Ising model on the trillium lattice, with J₁, Y and h

The infinite trillium lattice has sites (2,1,−1), (0,0,0), (−1,2,1), (1,−1,2), repeated with periods (4,0,0), (0,4,0) and (0,0,4), with metric R² = x² + y² + z². Each site has a spin σ = ±1, and H = Σ J σᵢσⱼ + Σ Y σᵢσⱼσₖσₗ − Σ h σᵢ, counting each pair once, with couplings labelled by symmetry class. Y acts on every image of the tetrahedron (2,1,−1), (0,0,0), (4,0,0), (3,2,1) (6 per site).

class | R² | example | pairs per site
1 | 6 | (2,1,−1) to (0,0,0) | 3

Bound the ground-state energy per site, E₀, for (J₁, Y, h) = (4, 1, 32), (3, −1, 17) and (6, −3, 5).

With spatial averages M = ⟨σ⟩, C = ⟨σᵢσⱼ⟩ and U = ⟨σᵢσⱼσₖσₗ⟩, the energy per site is E = 3J₁C₁ + 6YU − hM. An inequality that holds in every state of a small cluster can be averaged over all the cluster's symmetry images. That makes it a linear constraint on these moments in any configuration, periodic or not. Below, a, b, c, … are the values on a cluster's sites, in order, and brackets give the classes of their pairs. Each step adds a constraint that the last optimum violates, and minimizes E again. The steps were picked from a wider search, with the final certificate known.

For (4, 1, 32), E = −32M + 12C₁ + 6U. Term by term, E ≥ −50 at the moments (M, C₁, U) = (1, −1, −1).
On the pair a (2,1,−1), b (0,0,0) [in class 1], L₁ = ⟨(1−a)(1−b)⟩ = 1 − 2M + C₁ ≥ 0. It was −2 at the last optimum; now linear programming gives E ≥ −26 at (1, 1, −1).
On the tetrahedron a (2,1,−1), b (0,0,0), c (4,0,0), d (3,2,1), add these lines, whose means follow the arrows:
  −(ab + cd) → −2C₁
  abcd → U
Over 2⁴ states the least sum is −1, so L₂ = 1 − 2C₁ + U ≥ 0. It was −2; now E ≥ −22 at (1/2, 0, −1).
On a (2,1,−1), b (0,0,0), c (4,0,0), d (3,2,1), e (2,1,3), add:
  −ac → −C₁
  be − bd → 0, in a further class 2, with R² = 14
  2abcd + acde → 3U
Over 2⁵ states the least sum is −2, so L₃ = 2 − C₁ + 3U ≥ 0. It was −1; now E ≥ −102/5 at (3/5, 1/5, −3/5).
On a (2,1,−1), b (0,0,0), c (4,0,0), d (3,−2,1), e (3,2,1), f (2,1,3), add:
  −(ab + ac + ae + cd + ce + ef) → −6C₁
  bd + bf + df − (ad + be + cf) → 0, in class 2
  2(abce + acde + acef) → 6U
Over 2⁶ states the least sum is −4, so L₄ = 2 − 3C₁ + 3U ≥ 0. It was −2/5; now E ≥ −20 at (1/2, 0, −2/3).
The certificate is E + 20 = 16L₁ + L₃ + L₄, in which no term is negative. From above, a search of periodic cells suggests σ = −1 only where 2x + 2y + z ≡ 0, 1, 11 mod 12 (12-site cell). Per cell 18 of 36 pairs are antiparallel, which matches the optimum, so E₀ = −20.
Relative to the ordering energy (a uniformly random configuration’s energy minus this one’s), 20, the gap went 150%, 30%, 10%, 2.0%, 0, and dropping one constraint reopens it to 150% (L₁), 3.3% (L₃) or 2.0% (L₄). For general couplings the multipliers are h/2 on L₁, (6J₁ + 12Y − h)/4 on L₃ and (h − 6J₁ − 4Y)/4 on L₄. Varying h alone, the proof holds for 28 ≤ h ≤ 36.

For (3, −1, 17), E = −17M + 9C₁ − 6U. With L₁ to L₄, E ≥ −15 at (0, −1, 1).
On (−2,1,−1), (0,0,0), (−1,2,1) [all pairs in class 1], ⟨(a+b+c)²⟩ = 3 + 6C₁ ≥ 1, as the sum is odd, so L₅ = 1 + 3C₁ ≥ 0. It was −2; now E ≥ −44/3 at (1/3, −1/3, 1).
On the sites of L₂, add:
  −(a + b + c + d) → −4M
  ac + ad + cd → 3C₁
  −abcd → −U
Over 2⁴ states the least sum is −2, so L₆ = 2 − 4M + 3C₁ − U ≥ 0. It was −4/3; now E ≥ −14 at (1, 1, 1).
The certificate is E + 14 = 3L₆ + 5(1 − M) + 3(1 − U). Take σ = +1 everywhere. Per cell 0 of 12 pairs are antiparallel, which matches the optimum, so E₀ = −14.
Relative to the ordering energy, 14, the gap went 7.1%, 4.8%, 0, and dropping one constraint reopens it to 4.8% (L₆). For general couplings the multipliers are J₁ on L₆, h − 4J₁ on (1 − M) and −J₁ − 6Y on (1 − U). Varying h alone, the proof holds for h ≥ 12.

For (6, −3, 5), E = −5M + 18C₁ − 18U. With L₁ to L₆, E ≥ −24 at (0, −1/3, 1).
On the sites of L₃, add:
  ac → C₁
  be − bd → 0, in class 2
  −acde − 2abcd → −3U
Over 2⁵ states the least sum is −2, so L₇ = 2 + C₁ − 3U ≥ 0. It was −4/3; now E ≥ −149/9 at (1/9, −1/3, 5/9).
On a (2,1,−1), b (0,0,0), c (4,0,0), d (3,−2,1), e (3,2,1), f (1,−1,2), g (2,1,3), add:
  −(b + d + f + g) − 2(a + c + e) → −10M
  7(ac + ae + ce) + bf + df + fg → 24C₁
  2(af + cf + ef) + bd + bg + dg − 3(ad + be + cg) → 0, in class 2
  −5(abce + acde + aceg) → −15U
Over 2⁷ states the least sum is −17, so L₈ = 17 − 10M + 24C₁ − 15U ≥ 0. It was −4/9; now E ≥ −49/3 at (1/15, −1/3, 5/9).
On a (4,0,−4), b (3,−2,−3), c (3,2,−3), d (1,−1,−2), e (5,−1,−2), f (1,3,−2), g (2,1,−1), k (0,0,0), l (4,0,0), m (0,4,0), o (−1,2,1), p (3,2,1), r (1,3,2), add:
  −3(c + d + f + k + l + p) − 6g → −24M
  8(cg + dg + fg + gk + gl + gp) + 3(ab + ae + be + mo + mr + or) + 2(cf + dk + lp) → 72C₁
  3(ag + bg + eg + gm + go + gr) − 3(cd + cl + dl + fk + fp + kp) → 0, in class 2
  −3(abce + abde + abel + fmor + kmor + mopr) − 6(cdfg + cfgp + cglp + dfgk + dgkl + gklp) → −54U
Over 2¹³ states the least sum is −54, so L₉ = 9 − 4M + 12C₁ − 9U ≥ 0. It was −4/15; now E ≥ −16 at (0, −1/3, 5/9).
The certificate is E + 16 = (1/4)L₅ + (9/4)L₇ + (5/4)L₉. Take σ = −1 only where x + 2y − z ≡ 0, 2, 4, 6, 9, 13 mod 16 (16-site cell). Per cell 32 of 48 pairs are antiparallel, and the moments are (0, −1/3, 1/2), so −16 ≤ E₀ ≤ −15. The gap, (9/4)·(1/6) + (5/4)·(1/2) = 1, comes from L₇ = 1/6 and L₉ = 1/2. The search did not close it.
Relative to the ordering energy, 15, the gap went 60%, 10%, 8.9%, 6.7%, and dropping one constraint widens it to 8.9% (L₅), 27% (L₇) or 8.9% (L₉). The simpler choice of σ = +1 everywhere has moments (1, 1, 1), so the certificate's nonzero terms are L₅ = 4 and L₉ = 8, and it lies (1/4)·4 + (5/4)·8 = 11 above the lower bound.

The searches whose results were kept took 1 s.